Ground state of 4 logarithmic charges on the half-line x > 0 beside 1 fixed charge

4 classical unit charges move on the half-line x > 0, with the pair energy −ln|x − x′|. Each also has the energy U(x) = (1/2)x − (1/2) ln|x|, from a uniform field and a charge 1/2 fixed at 0. Find the lowest energy E₀, and how close small clusters come to it from below.

Bounds are rounded outwards (lower ones down, upper ones up). Gaps come from the printed bounds.

With the order fixed, every term is convex, so the energy lies above its tangent plane and a stationary point is that sector's minimum. Following Stieltjes, let y = Π(x − x_i). The force on x_i from the other mobile charges is y″/(2y′), and must equal U′ = 1/2 − (1/2)/x. So xy″ + (−x + 1)y′ vanishes at all 4 zeros of y, and is a multiple of y. The leading power fixes the factor as −4.

The operator acts as x ↦ −x + 1, x² ↦ −2x² + 4x, x³ ↦ −3x³ + 9x², x⁴ ↦ −4x⁴ + 16x³. Matching powers from the top, each coefficient is the one before times −16, −9/2, −4/3, −1/4, so y is proportional to the Laguerre polynomial x⁴ − 16x³ + 72x² − 96x + 24, with zeros at 0.323, 1.746, 4.537, 9.395.

The energy needs only symmetric functions. The discriminant Π(x_i − x_j)² is 2¹⁷·3⁵, while |y(0)| = 2³·3 and Σx = 16. So
E₀ = 8 − 10 ln 2 − 3 ln 3,
which lies between −2.227309 and −2.227308.

Cluster bounds, for comparison. Averaging over all subsets of m charges, E is 12/(m(m − 1)) times the mean energy of a subset in the weaker field tU, with t = (m − 1)/3. The same equation gives a subset's minimum. The last column is the gap per pair, relative to the unit coupling.
m | t | polynomial | best positions | minimum | factor | lower bound | gap
2 | 1/3 | x² − 8x + 4 | 0.536, 7.464 | −0.83332 | 6 | −5.000 | 46%
3 | 2/3 | x³ − 12x² + 30x − 10 | 0.393, 2.932, 8.674 | −1.56123 | 2 | −3.123 | 15%